Lehmann's and Ritz's bounds from two functions for a linear rotor in an axial field

A linear rotor has H = L² + V with V = 4 cos θ, in units of its rotational constant. E₀ < E₁ < … are its levels with L_z = 1. Enclose E₀ and E₁ with 2 × 2 matrices.

Bounds, including those on roots, are rounded outwards (lower ones down, upper ones up). Percentage gaps come from the rounded numbers as printed.

Writing ψ = f(θ) sin θ e^(iϕ) turns H into −∇² + V on f, where ∇²f = f″ + 3f′ cot θ, with weight sin³θ, and V gains the constant 2. With c = cos θ ∈ [−1, 1] and the constant 2 included, V = 4c + 2.

Without V, level n is n(n + 3). Since
  V + 2 = 4c + 4 = 4(c + 1) ≥ 0
min–max gives E₂ ≥ 10 − 2 = 8.

Put K = H − 8, and take χ₁ = 1 and χ₂ = c. Then Kχ₁ = 4c − 6 and Kχ₂ = 4c² − 2c. Averaging over the normalized measure, ⟨cⁿ⁺²⟩/⟨cⁿ⟩ = (n + 1)/(n + 5) and odd moments vanish, so ⟨c²⟩ = 1/5 and ⟨c⁴⟩ = 3/35. Then
  A₁₁ = (χ₁, Kχ₁) = ⟨4c − 6⟩ = −6
  A₁₂ = (χ₁, Kχ₂) = ⟨4c² − 2c⟩ = 4/5
  A₂₂ = (χ₂, Kχ₂) = ⟨4c³ − 2c²⟩ = −2/5
  B₁₁ = (Kχ₁, Kχ₁) = ⟨16c² − 48c + 36⟩ = 16/5 + 36 = 196/5
  B₁₂ = (Kχ₁, Kχ₂) = ⟨16c³ − 32c² + 12c⟩ = −32/5
  B₂₂ = (Kχ₂, Kχ₂) = ⟨16c⁴ − 16c³ + 4c²⟩ = 48/35 + 4/5 = 76/35
and the overlaps are S = [[1, 0], [0, 1/5]]. A is negative definite, with determinant 44/25.

Write E = 8 − s. Ritz's det(A + sS) = 0 is 5s² − 40s + 44 = 0, with roots of at least 6.683 and 1.316. Lehmann's det(B + sA) = 0 is 77s² − 808s + 1932 = 0, with roots of at most 6.809 and 3.686. The latter is Ritz's method for 1/K on the vectors Kχ, and gives lower bounds on E₀ and E₁, since K has no third negative level.

So 1.191 ≤ E₀ ≤ 1.317 and 4.314 ≤ E₁ ≤ 6.684, gaps of 2.6% and 49% of the numerical spacing. The uncertified numerical values are 1.2699 and 6.1230.